The saturation field of the spin-(3/2, 2) Heisenberg chain with biquadratic exchange

Each cell n ∈ ℤ has spins aₙ and bₙ of lengths 3/2 and 2 (ħ = 1), and

H = H₀ − h Sᶻ_total, with H₀ = Σₙ [aₙ·bₙ + bₙ·aₙ₊₁ − 0.1 [(aₙ·bₙ)² + (bₙ·aₙ₊₁)²]].

Bracket h_sat, the least h at which the polarized state is a ground state.

Bounds and percentage ranges are rounded outwards (lower ends down, upper ends up). Excesses come from the printed numbers.

The polarized state has ⟨H₀⟩ = 2 × 3 − 2 × 0.1 × 9 = 4.2 per cell. A magnon (one spin lowered by a step) of momentum k costs an eigenvalue of h + T, where the Hermitian matrix T has

T_aa = −3, T_bb = −2.25, T_ab = 0.75√3 (1 + e^(−ik)).

With u = cos k, det(h + T) = h² − 5.25h − 3.375u + 3.375. This is h(h − 5.25) at k = 0 and (h − 3)(h − 2.25) at k = π. Over all k, the largest root in h occurs at k = 0. Below it a magnon lowers the energy, so h_sat ≥ h₁ = 5.25, where det(h + T) = −3.375(u − 1).

N magnons that change H₀ by E prove h_sat ≥ −E/N. A site named twice is lowered twice. On Bloch sums of the magnon pairs a₁a₁, a₁b₁, b₁b₁ and b₁a₂ with momentum 0, H₀ changes by [[−7.2, 2.1, −0.6√2, 2.1], [2.1, −5.1, 1.425√2, 0], [−0.6√2, 1.425√2, −5.1, 1.425√2], [2.1, 0, 1.425√2, −5.1]], with lowest level at most −10.4230, so h_sat ≥ 5.2115, not yet above h₁. Each row below limits the span from the first magnon to the last, in sites ordered a₁, b₁, a₂, …, which cramps the larger N.

N | greatest span | states | momentum | mean span | h_sat ≥ | above h₁?
2 | 48 | 98 | 0 | 1.0 | 5.5477 | yes
3 | 24 | 650 | 0 | 2.2 | 5.5889 | yes
4 | 12 | 909 | 0 | 4.6 | 5.5812 | yes
5 | 8 | 972 | 0 | 5.0 | 5.5721 | yes
6 | 6 | 841 | 0 | 4.6 | 5.4494 | yes

The three magnons favour a₁a₁a₁ (12%), a₁a₁b₁ (7.0%) and b₁a₂a₂ (7.0%), with the rest spread over other configurations. A matrix-product state of bond dimension 16 has ⟨H₀⟩ ≤ −2.04522 and ⟨Sᶻ⟩ ≥ 2.39241 per cell, which gives h_sat ≥ (4.2 + 2.04522)/(3.5 − 2.39241) ≥ 5.6385.

From above, H is the sum of the translates of

K = a₁·b₁ + b₁·a₂ − (1/10) [(a₁·b₁)² + (b₁·a₂)²] − h[(1/2) (aᶻ₁ + aᶻ₂) + bᶻ₁],

whose polarized state lies below all its states with 1, 2, 3 and 4 magnons beyond h ≈ 5.250, 5.789, 5.782 and 5.481 respectively (no larger number needs more than the highest of these), so h_sat ≤ 5.789. Longer runs of sites, and added terms that cancel between translates, give these upper bounds:

best cluster tried of each length | equal shares | best terms added | excess over 5.6385 | time
a₁b₁a₂ | 5.789 | 5.789 | 2.7% | 0.1 s
a₁…b₂ | 7.802 | 5.753 | 2.0% | 0.5 s
a₁…a₃ | 7.242 | 5.704 | 1.2% | 5 s

So 5.6385 ≤ h_sat ≤ 5.704, which exceeds h₁ by 7.4 to 8.7%. The lower bound comes from the matrix-product state, and the upper from the row a₁…a₃, by separate certificates that are not printed.

With coupling g on (aₙ·bₙ)² + (bₙ·aₙ₊₁)², and 2, 3 and 4 magnons kept within spans of only 32, 16 and 10 sites, which can understate or hide their binding:

g | h₁ | reached at | from 2 to 4 magnons | best upper bound on a₁…a₃
−0.05 | 6.125 | k = 0 | not needed | 6.1251
−0.15 | 4.375 | k = 0 | 5.5622 (N = 3) | 5.6400
−0.2 | 3.5 | k = 0 | 5.6864 (N = 3) | 5.7221
−0.3 | 1.75 | k = 0 | 6.0448 (N = 3) | 6.0544